Pairing of 20 active electrons in shells on a sphere's surface: quasi-spin bounds

Above four frozen levels, the model keeps three levels (l=4, l=5, l=6) at ε = 0, 5, 11 (in model units), with room for 9, 11, 13 time-reversed pairs. Of the 20 electrons, one in l=4 and one in l=6 stay unpaired (seniority 2), and their fixed energy 11 is left out. With p_j pairs in level j, and S₊ = Σ S_j₊ creating a pair in any state,
H = 10 p₂ + 22 p₃ − G S₊S₋, G = 2.
Bound the lowest energy E in this sector.

Bounds are rounded outwards (lower ones down, upper ones up), and the terms that go into them to the safe side. Gaps come from the printed numbers, unless stated otherwise.

Blocking leaves Ω = 8, 11, 12 places for 9 pairs. The levels are quasi-spins 4, 11/2, 6, with S_j₊S_j₋ = p_j(Ω_j − p_j + 1). The Fermi sea p = (8, 1, 0) gives E ≤ 10 − 2·(8·1 + 1·11) = −28. The total quasi-spin is ≤ 31/2, so its Casimir gives S₊S₋ ≤ 9·23 = 207 and E ≥ 10 − 2·207 = −404. The state φ that attains 207 fills each level to 9/31, and has energy (9/31)·374 − 414 ≤ −305.4.

Pair vibrations (RPA). Close the lowest level, with eight pairs and energy 0. Let b = S_j₋/√Ω_j above and S_j₊/√Ω_j below. Then b†b is at most the number of excitations and [b, b†] ≤ 1, so Bogoliubov's sum of squares for true bosons, if stable, still bounds H from below. Give the bosons the coupling 0.22, and bound the other 1.78 of G by the Casimir. The modes solve
8/z + 11/(10 − z) + 12/(22 − z) = 1/0.22.
At z = 5.2 the left side is at most 1.5385 + 2.2917 + 0.7143 < 1/0.22, so this chemical potential is stable, and the root below that is ≤ 3.78. Its shift from the closed level gives the zero-point energy, and the extra pair counts at the chemical potential, so E ≥ 0 + 5.2 − (3.78 − 0) − 1.78·207 ≥ −367.1.

Cauchy–Schwarz. With weights w = 0.28, 0.35, 0.37 of sum 1, S₊S₋ ≤ Σ S_j₊S_j₋/w_j, so H ≥ Σ f_j(p_j) with convex f_j:
f₁ = −(2/0.28) p(9 − p), increments −57.1, −42.9, −28.6, −14.3, 0, 14.3, 28.6, 42.9
f₂ = 10 p − (2/0.35) p(12 − p), increments −52.9, −41.4, −30.0, −18.6, …, 61.4
f₃ = 22 p − (2/0.37) p(13 − p), increments −42.9, −32.1, −21.2, −10.4, …, 76.1
The 9 smallest increments end at −21.2 (next: −18.6) and give p = (3, 3, 3), so E ≥ −128.58 − 124.29 − 96.17 ≥ −349.1.

Two-level pieces. Write H as a sum of two pieces, each with one step of the spectrum and a share of G, so that E is at least the sum of their minima. With q pairs above level k, a piece is tridiagonal in q, for two quasi-spins that Perron–Frobenius makes maximal.
k | piece | quasi-spins | q | lowest ≥
1 | 10 q − 0.92 S₊S₋ | 4, 23/2 | 1 to 9 | −128.41
2 | 12 q − 1.08 S₊S₋ | 19/2, 6 | 0 to 9 | −188.21
Summing both, E ≥ −316.62.

Barta. No off-diagonal element of H is positive, so E is at least the least local energy Hψ/ψ of any ψ > 0. With the amplitude Π x_j^p_j on each placement of the 9 pairs, Hψ/ψ = Σ 2ε_j p_j − G[9 + (Σ p_j/x_j)(Σ (Ω_j − p_j) x_j)]. For x = 1, 0.8375, 0.7002, the five lowest of the 54 fillings p and the highest are
(0, 9, 0): 90 − 2·(9 + 10.74627·18.0774) ≥ −316.53
(8, 1, 0): 10 − 2·(9 + 9.1941·16.7774) ≥ −316.51
(0, 0, 9): 198 − 2·(9 + 12.8535·19.3131) ≥ −316.49
(1, 8, 0): 80 − 2·(9 + 10.5523·17.9149) ≥ −316.09
(7, 2, 0): 20 − 2·(9 + 9.3881·16.9399) ≥ −316.07
(4, 0, 5): 110 − 2·(9 + 11.14082·18.1139) ≥ −311.61
So E ≥ −316.53.

The projected BCS state (S₁₊ + 0.84 S₂₊ + 0.7 S₃₊)⁹|blocked⟩/9! has a squared norm of about 719088, the t⁹ coefficient of (1 + t)⁸ (1 + 0.7056 t)¹¹ (1 + 0.49 t)¹². It has ⟨p⟩ ≈ 3.02, 3.27, 2.70 and, from unrounded values, Σ 2ε_j⟨p_j⟩ ≤ 92.1877 and ⟨S₊S₋⟩ ≥ 202.92684, so E ≤ 92.1877 − 2·202.92684 ≤ −313.665. Barta's least and greatest local energies Hψ/ψ for a converged ψ > 0 (54 components, 10 ms) give −313.671 ≤ E ≤ −313.670, with ⟨p⟩ ≈ 3.02, 3.29, 2.69. That upper bound is a gain of 285.67 on the sea, of which this projected state misses 0.0018%.

The column G = 2 gives the gap from each lower bound above to −313.670, as a share of that gain. The other two use their own gains, and retuned, unrounded bounds.
method | G = 0.5 | G = 2 | G = 8 | time
Casimir | 248% | 32% | 6.9% | <1 ms
bosons | 111% | 19% | 4.2% | 40 ms
Cauchy–Schwarz | 28% | 12% | 9.6% | 30 ms
two-level pieces | 33% | 1.0% | 0.052% | 9 ms
Barta | 29% | 1.0% | 0.051% | 40 ms